He⁺ at 1.5 bohr from a hard wall: a two-sided bound from Temple's inequality, and the terms that raise the lower bound

An electron moves at distance r from a nucleus of charge 2 fixed at the origin. A hard wall confines it to z ≥ −1.5. E is the ground-state energy. In atomic units
  H = −∇²/2 + V, with V = −2/r.
The task is to bound E from both sides, without a basis set. Proved bounds are rounded outwards at each step, starting from unrounded values. The window and the final percentages come from the printed energies, and a number after “at most” is rounded up.

The configurations are |z| ≤ r with z ≥ −1.5. The lowest state is unique and has no nodes, so it is a function of r and z. With Δ = ∇²,
  |∇r|² = 1, |∇z|² = 1, ∇r·∇z = z/r, Δr = 2/r, Δz = 0.

Let E₁ be the next level among states of this form, or the start of their continuum if there is none. On these states (H − E)(H − E₁) ≥ 0, as no level lies between. For a trial state with mean ⟨H⟩ < E₁ and variance σ² = ⟨H²⟩ − ⟨H⟩², that gives
  ⟨H⟩ − σ²/(E₁ − ⟨H⟩) ≤ E ≤ ⟨H⟩ (Temple's inequality).
E₁ may be replaced by a proved lower bound that is still above ⟨H⟩, but not by a variational estimate, which is too high. So first bound E₁ from below.

Leaving out the wall can only lower each level. What is left is K = −∇²/2 − 2/r. This is hydrogen-like, with levels −2/n², and among all states with this angular momentum about the axis there is one with n = 1 below those with n = 2. This proves E₁ ≥ −0.5.

So use E₁ ≥ −0.5. Now take ψ = wP exp(−S), where w = 1.5 + z vanishes on the wall. For any function g,
  H(g exp(−S)) = (Wg + ∇S·∇g − Δg/2) exp(−S), with W = V + ΔS/2 − |∇S|²/2.
The variance is the mean square of Hψ/ψ − ⟨H⟩, the deviation of the local energy. Each round shows how much of it lies in a few regions, but chooses its term by scanning a fixed list of 17 terms for P and 1 for S. A constant in a denominator is tried at two values, and the better is used. Terms are ranked by the lower bound that they give. The best term, one of the next four, the one with the lowest ⟨H⟩ and a few drawn at random are shortlisted and optimized more thoroughly, and the best of them is kept. A large variational calculation, which is no part of the proof, is done first to set the regions and the constants, to measure gains and to judge when to stop.
The tables below are only computed. Those of the shortlists use unrounded values, and leave out near-ties with the best. For each state that is kept, P is optimized again after S is rounded, and ⟨H⟩ and σ² are enclosed by quadrature with rigorous error bounds.

Start with S = 1.9r and P = 1.
Then ⟨H⟩ ≈ −1.7880 and σ² ≤ 0.485. Temple's correction is at most 0.485/1.28 ≤ 0.379, which proves −2.167 ≤ E ≤ −1.787.

Round 1. Of four regions, which may overlap, those with the most variance are:
  region | probability | share of σ² | mean deviation there
  r < 0.25 | 6% | 15% | −0.6
  z < −0.57 | 2% | 22% | −2.0
  z > 0.69 | 21% | 11% | 0.49
With all the parameters optimized again for each shortlisted term:
  term | its coefficient | ⟨H⟩ | σ² | lower bound
  z²/r in P | no gain (meaning under about 1% of what is left to gain)
  1/(2 + r + z) in P | −11 | −1.9475 | 0.0773 | −2.001
  z in S | 0.63 | −1.9583 | 0.0725 | −2.008
  z³ in P | 0.095 | −1.7241 | 0.519 | −2.148
  z⁴ in P | 0.037 | −1.7457 | 0.504 | −2.150
  1/(1 + r²) in P | −0.13 | −1.7873 | 0.479 | −2.159
  z in P | −0.44 | −1.9294 | 0.178 | −2.054
Keep 1/(2 + r + z) in P, although z in S gives a lower ⟨H⟩. Rounded, S = 1.4r and P = 1 − 10/(2 + r + z).
Then ⟨H⟩ ≈ −1.95006 and σ² ≤ 0.0740. Temple's correction is at most 0.0740/1.45 ≤ 0.0511, which proves −2.0012 ≤ E ≤ −1.9500.

Round 2. Of four regions, which may overlap, those with the most variance are:
  region | probability | share of σ² | mean deviation there
  r > 1.3 | 12% | 42% | 0.16
  z < −0.57 | 6% | 70% | −0.67
  z > 0.69 | 11% | 5% | 0.17
With all the parameters optimized again for each shortlisted term:
  term | its coefficient | ⟨H⟩ | σ² | lower bound
  r² in P | −0.50 | −1.76689 | 0.287 | −1.9932
  z/(2 + r) in P | −0.60 | −1.95428 | 0.0596 | −1.9952
  1/(1 + r − z) in P | −0.18 | −1.95580 | 0.0615 | −1.9980
  r³ in P | −1.9 | −1.71748 | 0.335 | −1.9927
  r in P | −0.14 | −1.93631 | 0.0921 | −2.0004
  z²/r in P | −0.095 | −1.94899 | 0.0712 | −1.9981
Keep r³ in P, although 1/(1 + r − z) in P gives a lower ⟨H⟩. Rounded, S = 1.5r and P = 1 − 200/(2 + r + z) − 3r³.
Then ⟨H⟩ ≈ −1.7252 and σ² ≤ 0.328. Temple's correction is at most 0.328/1.22 ≤ 0.269, which proves −1.995 ≤ E ≤ −1.725.
In one more round, the best term closes less than a fifth of the gap from the last table's best bound to the large calculation's E, so stop here.

The best of these bounds are −1.995 ≤ E ≤ −1.9500. The window is 0.045 wide, at most 2.4% of the binding energy below the continuum at 0. The large variational calculation gives E ≈ −1.9707 and E₁ ≤ −0.46 (computed). So 54% of the window lies below E, and a better bound on E₁ could cut Temple's correction by at most 4%.